Weighted cluster bounds for the extended Hubbard model on the square tube at n = 1

Spin-½ electrons move on an infinite one-dimensional lattice with sites A, B, C and D in each cell. Each cell's bonds, with the far end's cell offset in brackets, are of two types:
  α (legs): A–A(1), B–B(1), C–C(1), D–D(1), with t = 1
  β (rungs): A–B, A–D, B–C, C–D, with t = 2
Each site has four bonds.

  H = Σ_bonds [−t T_ij + V q_i q_j] + Σ_sites (U/2) q_i²,

with T_ij = Σ_σ (c†_iσ c_jσ + h.c.) and q_i = n_i − 1. Here V = 1.5 and U = 4. There is n = 1 electron per site, and e is the ground-state energy per site. How well do clusters of 2 to 8 sites bound e from below?

Bounds are rounded outwards (lower ones down, upper ones up), and levels are rounded down unless marked “about”. Unless stated otherwise, gaps and percentages come from the printed numbers.

Single bonds. Sharing each site's terms equally among its bonds writes H as a sum of two-site operators h.
  α, 4 per cell: h = −T_12 + 1.5 q_1 q_2 + 0.5(q_1² + q_2²). Its covalent and even ionic singlets form [[0, −2], [−2, −0.5]]. With N = 0 to 4 electrons the lowest levels are 2.5, −0.5, −0.25 − 0.25√65 ≥ −2.2656, −0.5 and 2.5.
  β, 4 per cell: h = −2 T_12 + 1.5 q_1 q_2 + 0.5(q_1² + q_2²). Its covalent and even ionic singlets form [[0, −4], [−4, −0.5]]. The levels are 2.5, −1.5, −0.25 − 0.25√257 ≥ −4.2579, −1.5 and 2.5.
The minima add, so e ≥ [4 × (−2.2656) + 4 × (−4.2579)]/4 = −6.5235.

Upper bounds come from trial states. Uncorrelated sites, filled at random so as to minimize just the on-site terms, have energy 0. A Hartree–Fock state in a doubled cell (densities that differ by up to 1.44 on equivalent sites) gives e ≤ −2.2118. Matrix-product states of bond dimension 16, 40 and 100 give e ≤ −2.1822, −2.2242 and −2.2338. A gap is the distance from a lower bound to −2.2338, relative to the energy 2.2338 gained over the uncorrelated sites.

Anderson's clusters. Averaging a ground state over the lattice's symmetries keeps its energy and gives equivalent terms equal means. All sites are equivalent. So if a cluster operator h has the same total coefficient, for each type of term, as one cell of H, then 4e = ⟨h⟩, which is at least the lowest level λ of h over all sectors of particle number and Sᶻ. Particle–hole symmetry makes a chemical potential unnecessary. A cluster's means refer to the lowest state of h, or to a mixture if there are several. The table gives the lower bound on e when each total is shared equally, and when the shares are optimized. Sites are named by position, so B1 is site B of cell 1.
row | sites | shape | bonds | largest sector | equal weights | optimized | gap | seconds
(a) | A0 B0 A1 | path | 1α 1β | 9 | −4.4758 | −4.3301 | 94% | <0.1
(b) | A0 B0 A1 B1 | 4-ring | 2α 2β | 36 | −3.8853 | −3.8853 | 74% | <0.1
(c) | A0 B0 C0 B1 | star | 1α 2β | 36 | −3.3565 | −3.1900 | 43% | <0.1
(d) | A0 B0 C0 D0 A1 | 4-ring, one dangling site | 1α 4β | 100 | −3.7337 | −3.1156 | 39% | <0.1
(e) | A0 A1 B1 D1 A2 | star | 2α 2β | 100 | −3.0268 | −2.8281 | 27% | <0.1
(f) | A0 B0 C0 D0 A1 B1 | two 4-rings | 2α 5β | 400 | −3.1987 | −2.7847 | 25% | 0.3
(g) | A0 A1 B1 C1 D1 A2 | 4-ring, two dangling sites | 2α 4β | 400 | −2.8976 | −2.6215 | 17% | 0.4
(h) | A0 B0 C0 D0 A1 B1 C1 | three 4-rings | 3α 6β | 1225 | −2.7542 | −2.6232 | 17% | 0.7
(i) | A0 B0 A1 B1 C1 D1 A2 | two 4-rings, one dangling site | 3α 5β | 1225 | −2.9114 | −2.5817 | 16% | 2
(j) | A0 B0 C0 D0 A1 B1 C1 D1 | six 4-rings | 4α 8β | 4900 | −2.6121 | −2.6121 | 17% | 1
(k) | A0 B0 A1 B1 C1 D1 A2 B2 | three 4-rings | 4α 6β | 4900 | −2.9543 | −2.5620 | 15% | 3
With equal weights (d), (f), (i) and (k) each lose to some smaller cluster. Optimized, (i) with 7 sites beats every equal-weight row. At equal size, optimized (c) beats (b), (e) beats (d), (g) beats (f), (i) beats (h) and (k) beats (j) despite having fewer bonds.

Number the sites as listed, from 1. Row (a) has bonds α 13, β 12. Its optimized weights round to
  h = −4 T_13 − 8 T_12 + 4.74 q_1² + 2.16 q_2² + 1.1 q_3² + 6 q_1 q_3 + 6 q_1 q_2.
With 0, 1, 2, … electrons the lowest levels are about 20.00, −2.31, −17.320, −17.320, −17.320, −2.31, 20.00. The proved minimum gives e ≥ −17.3203/4 ≥ −4.3301.

Row (f) has bonds α 15 26, β 12 14 23 34 56. Its optimized weights round to
  h = −4(T_15 + T_26)/2 − 3.29 T_12 − 2.05(T_14 + T_23)/2 − 0.76 T_34 − 1.9 T_56 + 5.38(q_1² + q_2²)/2 + 0.21(q_3² + q_4²)/2 + 2.41(q_5² + q_6²)/2 + 6(q_1 q_5 + q_2 q_6)/2 + 3.56 q_1 q_2 + 3.59(q_1 q_4 + q_2 q_3)/2 − 1.66 q_3 q_4 + 0.51 q_5 q_6.
The levels are about 20.00, 5.11, −5.89, −9.19, −11.114, −11.131, −11.139, −11.131, −11.114, −9.19, −5.89, 5.11, 20.00. The proved minimum gives e ≥ −11.1388/4 = −2.7847.

Row (g) has bonds α 12 26, β 23 25 34 45. Its optimized weights round to
  h = −4(T_12 + T_26)/2 − 6.14(T_23 + T_25)/2 − 1.86(T_34 + T_45)/2 + 2.97(q_1² + q_6²)/2 + 3.43 q_2² + 1.68(q_3² + q_5²)/2 − 0.08 q_4² + 6(q_1 q_2 + q_2 q_6)/2 + 5.35(q_2 q_3 + q_2 q_5)/2 + 0.65(q_3 q_4 + q_4 q_5)/2.
The levels are about 20.00, 3.12, −8.32, −9.40, −10.485, −10.465, −10.486, −10.465, −10.485, −9.40, −8.32, 3.12, 20.00. The proved minimum gives e ≥ −10.4861/4 ≥ −2.6216. A separate certificate, not shown, has less rounded coefficients, and its own minimum over all particle numbers gives −2.6215.

Row (k) has bonds α 13 24 37 48, β 12 34 36 45 56 78. In its certificate, h is the sum over rows of the coefficient times the average of the operators.
operators | equal share | mean at equal shares (uncertified) | optimized coefficient, rounded
T_ij on β bonds, total −8:
  T_12, T_78 | 1/3 | 1.41 | −0.59
  T_34 | 1/6 | 0.001 | −3.04
  T_36, T_45 | 1/3 | 1.14 | −3.44
  T_56 | 1/6 | 1.23 | −0.93
q_i², total 8:
  q_1², q_2², q_7², q_8² | 1/2 | 0.56 | 1.33
  q_3², q_4² | 1/4 | 0.62 | 5.34
  q_5², q_6² | 1/4 | 0.53 | 1.33
q_i q_j on β bonds, total 6:
  q_1 q_2, q_7 q_8 | 1/3 | −0.42 | −0.92
  q_3 q_4 | 1/6 | −0.28 | 3.15
  q_3 q_6, q_4 q_5 | 1/3 | −0.35 | 3.68
  q_5 q_6 | 1/6 | −0.34 | 0.09
The terms that leave no choice add −4(T_13 + T_24 + T_37 + T_48)/4 + 6(q_1 q_3 + q_2 q_4 + q_3 q_7 + q_4 q_8)/4.
The levels are about 20.00, 5.86, −4.47, −7.25, −8.85, −9.38, −9.82, −10.02, −10.248, −10.02, −9.82, −9.38, −8.85, −7.25, −4.47, 5.86, 20.00. The proved minimum gives e ≥ −10.2477/4 ≥ −2.5620. Equal weights let ⟨T_12⟩ exceed ⟨T_34⟩ by 1.41, and the optimum brings both to about 0.94.

Reweighting (k) gains 0.3923, or 54% of its gap at equal weights. By the unrounded bounds of separate runs, reweighting only T_ij gives 85% of that gain, only q_i q_j gives 7% and only q_i² gives 4%. Reweighting all but T_ij gives 40%, all but q_i q_j gives 86% and all but q_i² gives 89%.

The gap 0.3282 of (k) splits among the terms of H by the difference of their uncertified means:
term | coefficient per site | mean in the bound | in the best trial state | part of the gap
T_ij on α bonds | −1 | 0.8792 | 0.4111 | 0.468
T_ij on β bonds | −2 | 0.9381 | 0.8339 | 0.208
q_i² | 2 | 0.5565 | 0.7253 | 0.338
q_i q_j on α bonds | 1.5 | −0.3005 | −0.5056 | −0.308
q_i q_j on β bonds | 1.5 | −0.3125 | −0.5648 | −0.378

Result: −2.5620 ≤ e ≤ −2.2338, a gap of 15%. The lower bound comes from row (k), as worked above.